The binding threshold of a well with an algebraic tail in three dimensions

(a) A particle in three dimensions has H = −∇² + V with V = gP and P = 1/(1 + r²) − 4/(1 + r²)² (ħ²/2m = 1). Enclose the coupling g* > 0 above which it has a negative level with angular momentum ℓ = 1.
(b) As in (a), with P = 1/(1 + r²) − 5/(1 + r²)².

Bounds are rounded outwards (lower ones down, upper ones up). Gaps and percentages come from the rounded numbers as printed.

(a) Writing ψ = rYf(r), with Y a spherical harmonic, makes f a radial function in 5 dimensions, with ∇²f = f″ + 4f′/r and weight r⁴. Put y = 1/(1 + r²) ∈ (0, 1], so that y′ = −2ry², r² = 1/y − 1 and P = y − 4y². For real W(r), integrating ‖f′ + Wf‖² by parts gives H = A†A + U, with A = d/dr + W and U = V + div W − W², where div W = W′ + 4W/r. As A†A ≥ 0, H ≥ inf U, and a number lies under U if the difference can be written with no negative term. If U ≥ 0 at some g, nothing binds there or at any smaller g.

At g = 15/2, W = 9ry/2 has
  div W = 27y/2 + 9y² and W² = 81y/4 − 81y²/4
  U = 3y/4 − 3y²/4 = (3/4)y(1 − y) ≥ 0
so g* ≥ 15/2.

Take f = φ = y^(7/3). Averaging over the normalized φ², ⟨yⁿ⁺¹⟩/⟨yⁿ⟩ = (6n + 13)/(2(3n + 14)), so ⟨y⟩ = 13/28 and ⟨y²⟩ = 247/952. Then
  kinetic = ⟨196y/9 − 196y²/9⟩ = 91/9 − 1729/306 = 455/102
  potential/g = ⟨y − 4y²⟩ = 13/28 − 247/238 = −39/68
so it binds once g > (455/102)/(39/68) = 70/9, and g* ≤ 70/9 < 7.778.

So 7.500 ≤ g* ≤ 7.778, a gap of 3.6% of g* itself. Numerically (uncertified) g* ≈ 7.7778. On the same scale the lower bound misses it by 3.6%, and the upper by under 0.01%.

(b) Put y = 1/(1 + r²) ∈ (0, 1], so that y′ = −2ry², r² = 1/y − 1 and P = y − 5y².

At g = 21/4, W = 21ry/5 has
  div W = 63y/5 + 42y²/5 and W² = 441y/25 − 441y²/25
  U = 21y/100 − 21y²/100 = (21/100)y(1 − y) ≥ 0
so g* ≥ 21/4.

Take f = φ = y^(17/8). Averaging over the normalized φ², ⟨yⁿ⁺¹⟩/⟨yⁿ⟩ = (4n + 7)/(4n + 17), so ⟨y⟩ = 7/17 and ⟨y²⟩ = 11/51. Then
  kinetic = ⟨289y/16 − 289y²/16⟩ = 119/16 − 187/48 = 85/24
  potential/g = ⟨y − 5y²⟩ = 7/17 − 55/51 = −2/3
so it binds once g > (85/24)/(2/3) = 85/16, and g* ≤ 85/16 < 5.313.

So 5.250 ≤ g* ≤ 5.313, a gap of 1.2% of g* itself. Numerically (uncertified) g* ≈ 5.3125. On the same scale the lower bound misses it by 1.2%, and the upper by under 0.1%.